Certifying the spin gap of a C₁₂H₁₀ non-Kekulé diradical with one pentagon and one heptagon in the Pariser–Parr–Pople model

The molecule is C₁₂H₁₀, with the SMILES [CH2]C1=C2C=CC=C2C([CH2])=CC=C1. Its 12 carbons, numbered in that order, have one π orbital each, and the 13 bonds are 1–2–…–9, 10–11–12, 2–12, 3–7 and 8–10. The Hamiltonian is H = −t Σ hᵢⱼ + U Σ nᵢ↑nᵢ↓ + Σ Vᵢⱼ(nᵢ − 1)(nⱼ − 1), where hᵢⱼ = Σσ (c†ᵢσ cⱼσ + h.c.) hops along a bond. Here t = 2.4 eV and U = 11.26 eV. The geometry is idealized as flat, with bonds of 1.4 Å, regular rings and radial bonds from the rings. The last sum has each pair of atoms once. At r Å apart, Vᵢⱼ is Ohno's form U/√(1 + (Ur/14.4)²) rounded to 0.01 eV, which at the shortest distances gives 7.59 eV at 1.40 Å, 5.54 eV at 2.265 Å and 5.35 eV at 2.37 Å.

For 12 π electrons in this finite lattice model, E(S) is the lowest energy with total spin S. Which spin lies lowest, and by how much?

Bounds are rounded outwards (lower ones down, upper ones up). Gaps and ratios come from the rounded numbers.

The Hückel levels are −5.743, −4.075, −4.020, −2.400, −1.294, −0.863, 0, 2.071, 2.400, 3.809, 4.800 and 5.314 eV, so 12 free electrons close a shell below a gap of 0.863 eV. Atom by atom, the frontier orbitals are (0.47, 0.17, −0.38, 0.07, 0.40, 0.07, −0.38, 0.17, 0.47, −0.03, −0.18, −0.03) at −0.863 eV and (0.50, 0, 0, 0, 0, 0, 0, 0, −0.50, 0.50, 0, −0.50) at 0 eV. The odd ring on atoms 3, 4, 5, 6 and 7 puts the graph outside Lieb's theorem. The table has the first four of the seven possible spins.

S | multiplets | free electrons | E(S) ≤ (Lanczos vector)
0 | 226,512 | −36.79 | −25.321
1 | 382,239 | −35.93 | −25.581
2 | 196,625 | −32.56 | −22.879
3 | 44,044 | −27.76 | −19.158

The trial states suggest Δ = E(0) − E(1) ≈ 0.260 eV, but a positive lower bound on Δ needs a lower bound on E(0) above −25.581 eV. We minimize ⟨H⟩ over moments for which ⟨A†B⟩ is a positive semidefinite matrix, and verify the dual solution in interval arithmetic. The sector enters as ⟨A†Z⟩ = 0 for Z = Σnᵢ − 12 and the total Sᶻ − S and S⁺, which annihilate a multiplet's top state. Moments are averaged over the symmetry (1↔9, 2↔8, 3↔7, 4↔6, 10↔12). Rung 0 draws A and B from 1, cᵢσ, nᵢ, nᵢ↑nᵢ↓, cᵢ↑cᵢ↓ and the spins Sᵢ, and each later rung adds a family, all together with adjoints, spin-rotated images and i ↔ j.

rung | added | moments | seconds | E(0) ≥ | E(1) ≥ | Δ ≥ | Δ ≤
0 | – | 261 and 474 | 0.5 | −35.736 | −35.670 | −10.155 | 10.349
1 | nᵢ↓cᵢ↑ on the 12 atoms | 364 and 680 | 0.5 | −31.278 | −30.638 | −5.697 | 5.317
2 | c†ᵢσ cⱼσ′ and cᵢσ cⱼσ′ on the 13 bonds | 850 and 1972 | 8.9 | −28.525 | −27.778 | −2.944 | 2.457
3 | Sᶻᵢcⱼ↑ + S⁻ᵢcⱼ↓ on the 13 bonds | 1236 and 2744 | 15 | −27.617 | −27.270 | −2.036 | 1.949
4 | nᵢcⱼ↑ on the 13 bonds | 1870 and 4030 | 44 | −27.232 | −26.877 | −1.651 | 1.556

No rung proves Δ > 0: the last leaves 1.911 eV between the bounds on E(0), which is 7.4 times the expected gap. The differences of each rung's two lower bounds, −0.640, −0.747, −0.347 and −0.355 eV from rung 1 on, are only estimates, and rungs 1, 2, 3 and 4 have the sign opposite to the trial states'.

Fixing Sᶻ = 0 alone could never prove this order, since the triplet has such a component too. At rung 2 the bound with no condition on the spin is −28.526 eV, against −28.525 eV for S = 0.

Some uncertified moments at rung 4, beside the symmetry-averaged trial states', are:

moment | S = 0, optimum | S = 0, trial | S = 1, optimum | S = 1, trial
⟨Sᶻ₁⟩ | 0.000 | 0.000 | 0.253 | 0.275
⟨Sᶻ₂⟩ | 0.000 | 0.000 | −0.030 | −0.066
⟨Sᶻ₃⟩ | 0.000 | 0.000 | 0.066 | 0.119
⟨Sᶻ₄⟩ | 0.000 | 0.000 | 0.054 | −0.045
⟨Sᶻ₅⟩ | 0.000 | 0.000 | 0.060 | 0.158
⟨Sᶻ₁₀⟩ | 0.000 | 0.000 | 0.139 | 0.174
⟨Sᶻ₁₁⟩ | 0.000 | 0.000 | −0.025 | −0.071
⟨h₁₂⟩ | 1.274 | 1.238 | 1.224 | 1.282
⟨h₂₃⟩ | 0.872 | 0.898 | 0.895 | 0.871
⟨h₂,₁₂⟩ | 1.002 | 0.942 | 1.003 | 0.948
⟨h₃₄⟩ | 1.116 | 0.961 | 1.109 | 1.312
⟨h₃₇⟩ | 0.941 | 1.000 | 0.905 | 0.560
⟨h₄₅⟩ | 1.195 | 1.251 | 1.184 | 1.134
⟨h₁₀,₁₁⟩ | 1.250 | 1.250 | 1.238 | 1.257
electrons per orbital at −2.400 | 1.893 | 1.901 | 1.895 | 1.852
electrons per orbital at −1.294 | 1.620 | 1.435 | 1.567 | 1.895
electrons per orbital at −0.863 | 1.470 | 1.502 | 1.294 | 1.036
electrons per orbital at 0.000 | 0.831 | 0.910 | 0.984 | 1.000

For the plain Hubbard model on the same graph, in units of t, the first rungs give these lower bounds on Δ.

model | E(1) ≤ | E(0) ≤ | difference | rung 1 | rung 2
Hubbard, U = 1t | −12.309 | −12.472 | −0.163 | −0.501 | −0.499
Hubbard, U = 2t | −10.065 | −10.062 | 0.003 | −0.925 | −0.906
Hubbard, U = 4t | −6.871 | −6.798 | 0.073 | −1.525 | −1.476